A ground-state bootstrap for a spin-½ chain with XXZ, YY and ZZ terms

Each site n ∈ ℤ has a spin ½, with Pauli matrices Xₙ, Yₙ, Zₙ, and

H = Σₙ [XₙXₙ₊₁Zₙ₊₂ + 0.25 YₙYₙ₊₁ + 2 ZₙZₙ₊₁].

Without a trial state, bound ⟨XₙXₙ₊₁⟩ and the energy per site, e, in every translation-invariant ground state.

Bounds are rounded outwards (lower ones down, upper ones up). Widths and percentages come from the printed bounds.

A ground state is stationary and no local operator A can lower its energy, so ⟨[H, A]⟩ = 0 and ⟨A†[H, A]⟩ ≥ 0. Here

[H, Xₙ] = 2i(−0.25Yₙ₋₁Zₙ + 2Zₙ₋₁Yₙ + 2YₙZₙ₊₁ − 0.25ZₙYₙ₊₁ + Xₙ₋₂Xₙ₋₁Yₙ),
[H, Yₙ] = 2i(−2Zₙ₋₁Xₙ − 2XₙZₙ₊₁ − Xₙ₋₂Xₙ₋₁Xₙ + Xₙ₋₁ZₙZₙ₊₁ + ZₙXₙ₊₁Zₙ₊₂),
[H, Zₙ] = 2i(0.25Yₙ₋₁Xₙ + 0.25XₙYₙ₊₁ − Xₙ₋₁YₙZₙ₊₁ − YₙXₙ₊₁Zₙ₊₂).

A semidefinite program over locally translation-invariant density matrices on four spins gives only ⟨XₙXₙ₊₁⟩ ≥ −1. Each line adds one equation, or the real part of one inequality, rescaled and with its strings translated to the origin. It was picked for its gain and brevity, from up to 12 violated ones tried at that step. Its value at the previous optimum and the program's new bound follow.
- A = X₁ − X₂ + 2iZ₁Y₂: ⟨18X₁X₂ − 14Y₁Y₂ − 49Z₁Z₂ − 2Y₁Y₃ − 16Z₁Z₃ − 12X₁X₂Z₃⟩ ≥ 18 (was −18.00), and now ⟨XₙXₙ₊₁⟩ ≥ −0.799.
- A = Z₁Y₂X₃: ⟨8X₁X₂ − X₁X₃ + Z₁Z₃ − 4Y₁Z₂Y₃ − 4Z₁Z₂Z₄ − Y₁X₂Y₃X₄ − 8Z₁Y₂Y₃Z₄ + Z₁Y₂Z₃Y₄⟩ = 0 (was −13.41), and now ⟨XₙXₙ₊₁⟩ ≥ −0.590.
- A = 2Z₁ + Z₂ − 2Z₁Z₂: ⟨18X₁X₂ − 9Y₁Y₂ − 36X₁X₂Z₃ + 12Y₁Y₂Z₃ + 2Z₁Y₂Y₃ + 8Z₁X₂X₃Z₄⟩ ≥ 0 (was −8.11), and now ⟨XₙXₙ₊₁⟩ ≥ −0.563.
- A = X₂ − iZ₁Y₂: ⟨X₁X₂ − 2Y₁Y₂ − 16Z₁Z₂ − 8Z₁Z₃ − 4X₁X₂Z₃⟩ ≥ 8 (was 7.43), and now ⟨XₙXₙ₊₁⟩ ≥ −0.543.

Starting afresh from ⟨XₙXₙ₊₁⟩ ≤ 1:
- A = X₁ + 2X₂ − 2iZ₁Y₂: ⟨12X₁X₂ − 7Y₁Y₂ + 70Z₁Z₂ − 2Y₁Y₃ + 32Z₁Z₃ + 18X₁X₂Z₃⟩ ≤ −30 (was 12.00), and now ⟨XₙXₙ₊₁⟩ ≤ 0.789.
- A = Z₁Y₂X₃: ⟨8X₁X₂ − X₁X₃ + Z₁Z₃ − 4Y₁Z₂Y₃ − 4Z₁Z₂Z₄ − Y₁X₂Y₃X₄ − 8Z₁Y₂Y₃Z₄ + Z₁Y₂Z₃Y₄⟩ = 0 (was 11.08), and now ⟨XₙXₙ₊₁⟩ ≤ 0.584.
- A = Z₁ + Z₂ + Z₁Z₂: ⟨3X₁X₂ + 3Y₁Y₂ + 12X₁X₂Z₃ − 3Y₁Y₂Z₃ + Z₁Y₂Y₃ + 4Z₁X₂X₃Z₄⟩ ≤ 0 (was 4.39), and now ⟨XₙXₙ₊₁⟩ ≤ 0.528.
- A = X₂ − iZ₁Y₂: ⟨X₁X₂ − 2Y₁Y₂ − 16Z₁Z₂ − 8Z₁Z₃ − 4X₁X₂Z₃⟩ ≥ 8 (was 7.42), and now ⟨XₙXₙ₊₁⟩ ≤ 0.500.

Starting afresh from e ≤ 2.239:
- A = Y₂ + iZ₁X₂: ⟨Y₁Y₂ + 16Z₁Z₂ + 8Z₁Z₃ + 8X₁X₂Z₃ − 4Y₁Y₂Z₃⟩ ≤ −8 (was 25.88), and now e ≤ 0.064.
- A = X₁X₂ + Y₁Y₂: ⟨Y₁Y₂ + 16Z₁Z₂ − 16Z₁Z₃ + 8X₁X₂Z₃ − 4X₁X₂Z₄⟩ ≤ 0 (was 16.44), and now e ≤ −0.444.
- A = X₂ − iZ₁Y₂: ⟨X₁X₂ − 2Y₁Y₂ − 16Z₁Z₂ − 8Z₁Z₃ − 4X₁X₂Z₃⟩ ≥ 8 (was 4.91), and now e ≤ −0.613.

The state may be averaged over complex conjugation and over the Pauli strings that commute with H, which settles many equations. With the remaining ones that fit the window (for single strings A within it), and the inequalities of all A on k adjacent spins, the bounds are as follows. Widths are those of e, relative to the estimate |e| ≈ 2.12362 from the trial state below.

spins | k | equations | ⟨XₙXₙ₊₁⟩ | e | width / |e| | time
3 | 1 | 0 | −0.990 to 0.989 | −2.257 to 0.001 | 106% | 0.04 s
4 | 2 | 3 | −0.442 to 0.389 | −2.225 to −0.819 | 66% | 0.06 s
5 | 3 | 14 | −0.395 to 0.209 | −2.1294 to −1.411 | 34% | 0.4 s
6 | 3 | 61 | −0.309 to 0.112 | −2.1294 to −1.507 | 29% | 5 s

A matrix-product state of bond dimension 16 has ⟨XₙXₙ₊₁⟩ = −0.0559 and proves e ≤ −2.12362. On six spins:

conditions | ⟨XₙXₙ₊₁⟩
equations only | −0.633 to 0.534
equations, k = 1 | −0.550 to 0.534
equations, k = 2 | −0.378 to 0.286
equations, k = 3 | −0.309 to 0.112
e ≤ −2.12362 only | −0.119 to −0.025
equations, k = 3, e ≤ −2.12362 | −0.080 to −0.049

The interval from commutators, of width 0.421, is 4.5 times wider than the one from the trial energy, of width 0.094. On six spins positivity alone gives e ≥ −2.1294, and commutators add nothing to these digits. Without a trial state, the best bounds are −0.309 ≤ ⟨XₙXₙ₊₁⟩ ≤ 0.112 and −2.1294 ≤ e ≤ −1.507. They come from the first table's row for six spins. The programs' certificates are not printed.